The dipole moment μ_z of beryllium oxide from energy bounds alone

Beryllium oxide, BeO, has a bond of 1.33 Å, with z pointing from Be to O. Ĥ is the Coulomb Hamiltonian of 8 electrons (4 more are frozen) in 8 orbitals: 3σ² 4σ² 1π⁴ of Hartree–Fock (RHF) in cc-pVTZ, and the span of their 4 most occupied MP2 natural virtuals. Its rounded integrals define a finite-basis problem, not the continuum one. Energies are in mEh, with totals counted from E(RHF) = −89.443 Eh. The Fock levels are 3σ −1150 (80% on O), 4σ −459 (95% on O), 1π −386 (80% on O), 2π 512 (78% on Be), 5σ 775 and 6σ 1251. Percentages are uncertified weights of orbitals on atoms and, below, of vectors in excitations i → a of the RHF determinant (only the largest are listed).

ψ is the lowest of 492 ¹A₁ states (in C₂v), and A is the dipole moment μ_z, Σqz over all charges q, about the centre of nuclear charge (in D). Operators are projected on these states. Enclose ⟨A⟩ in ψ from the concavity of the lowest energy of Ĥ + λA, using a sharp floor under the second level and these trial states, found anew at each λ in fixed orbitals: Ritz vectors in the Hartree–Fock determinant's Krylov spaces. Bounds are rounded outwards. Widths are taken from the printed bounds; other table entries, intermediate steps and diagnostics use unrounded values.

As exceptions, the worked example's bounds on ⟨A⟩, its δ, each λ* and ratios quoted in the text come from the printed numbers. The Ritz bound U is rounded up, and Temple's L down.

Shell by shell, RHF gives 4.277 (frozen electrons) − 2×1.513 (3σ) − 2×2.138 (4σ) − 4×1.060 (1π) ≈ −7.27. A's spectrum lies between A₋ = −19.5 and A₊ = 15.9. With ψ as a trial state, the lowest ¹A₁ level of Ĥ + λ(A + 7.3) obeys E₀(λ) ≤ E₀(0) + λ(⟨A⟩ + 7.3). So ⟨A⟩ is enclosed by a Ritz bound U ≥ E₀(0) and Temple's L = E − σ²/(β − E) ≤ E₀(±λ), where E and σ are a trial state's mean energy and spread. β is the second level (at λ = 0, 96% 1π → 2π) rounded down, and is proved by an untimed Cholesky factorization after lifting the lowest state. λ is in mEh per D.

Krylov 4 (4 functions) has U = −149.2. At λ = 20, L = −147.90 − 74.971²/(403 + 147.90) ≈ −158.2, so ⟨A⟩ ≥ −7.3 + (−158.2 + 149.2)/20 ≈ −7.8. At λ = −20, L = −160.80 − 86.706²/(325 + 160.80) ≈ −176.3, so ⟨A⟩ ≤ −7.3 + (−149.2 + 176.3)/20 ≈ −5.9.
λ | E | σ | β | L | ⟨A⟩
−100 | −323.6 | 176 | 30 | −411.1 | ≤ −4.6
−50 | −199.0 | 116 | 238 | −230.0 | ≤ −5.6
−20 | −160.8 | 86.7 | 325 | −176.3 | ≤ −5.9
−10 | −153.7 | 79.3 | 348 | −166.3 | ≤ −5.5
−5 | −151.2 | 76.5 | 358 | −162.7 | ≤ −4.6
0 | −149.3 | 74.4 | 368 | −160.0 | –
5 | −148.0 | 73.2 | 378 | −158.2 | ≥ −9.1
10 | −147.4 | 72.8 | 387 | −157.3 | ≥ −8.2
20 | −147.9 | 75.0 | 403 | −158.2 | ≥ −7.8
50 | −163.5 | 100 | 438 | −180.3 | ≥ −8.0
100 | −233.4 | 169 | 464 | −274.4 | ≥ −8.6

Summed over excited states, the uncertified curvature −E₀″(0) is χ = 2×1.45²/668 (57% 1π → 2π) + 2×3.07²/993 (47% 4σ → 5σ) + 2×0.645²/1308 (62% 4σ → 6σ) + 2×0.820²/1468 (68% 3σ → 5σ) + … ≈ 0.0278. If the uncertainty δ = U − L(0) = 10.8 and χ stayed constant, ±λ would give a width of 2δ/λ + χλ, which is least, 1.5, at λ* = √(21.6/0.0278) ≈ 28. Of the actual 1.9, rounding aside, about 58% comes from the errors of L, 31% from curvature and the rest from the error of U. Upper bounds E cannot replace L: doing so at λ = ±1 would claim [−6.997, −6.972], and miss the true −6.956.

For each trial space, trying round λ in a range set by λ*, the excitation gap and A's spread, and with the width in units of 0.310, the distance from RHF's −7.266 to the uncertified true −6.956:
trial | dimension | ms each | δ | λ* | best λ tried | lower | upper | width
RHF | 1 | <0.1 | 1000 | 270 | 100, −50 | A₋ | A₊ | 110
Krylov 2 | 2 | 0.4 | 140 | 100 | 100, −50 | −10.3 | −1.6 | 28
Krylov 4 | 4 | 0.7 | 11 | 28 | ±20 | −7.8 | −5.9 | 6.1
Krylov 6 | 6 | 1 | 1.3 | 9.7 | ±10 | −7.21 | −6.65 | 1.8
Krylov 8 | 8 | 1 | 0.085 | 2.5 | ±2 | −7.03 | −6.88 | 0.48
Krylov 12 | 12 | 2 | 0.00038 | 0.17 | ±0.2 | −6.9611 | −6.9516 | 0.031

From Krylov 4 to Krylov 12, δ shrinks 29000-fold and the width 200-fold. The RHF value, −7.26584, is first excluded by Krylov 6, and Krylov 12 proves that correlation in this space raises ⟨A⟩ by 0.3047 to 0.3143 D. ⟨A⟩ is negative, as Krylov 2 is the first to prove, so that the O end is the negative one. Of the uncertified shift, 0.310, changes of occupation (chiefly 3σ −0.014, 4σ −0.030, 1π −0.092, 2π +0.093 and 5σ +0.030) supply 0.271. The other 0.039 is off-diagonal, A_pq times the density matrix, with its largest terms from 1π–2π (4×1.86×0.00710 ≈ 0.053), 3σ–4σ (2×1.86×(−0.00445) ≈ −0.017) and 4σ–5σ (2×1.32×0.00470 ≈ 0.012).

Varying Be–O, with new orbitals but λ kept near its best value above, Krylov 12 gives:
Be–O | RHF value | β − U | δ | λ | lower | upper
1.20 Å | −6.73 | 589 | 0.00013 | ±0.1 | −6.5503 | −6.5454
1.33 Å | −7.27 | 519 | 0.00038 | ±0.2 | −6.9611 | −6.9516
1.60 Å | −7.89 | 385 | 0.0060 | ±0.5 | −7.252 | −7.199
1.80 Å | −6.44 | 272 | 0.074 | ±1 | −6.57 | −6.27
2.10 Å | −4.24 | 178 | 1.2 | ±1 | −7.3 | −4.6

So ⟨A⟩ falls at each step up to 1.60 Å.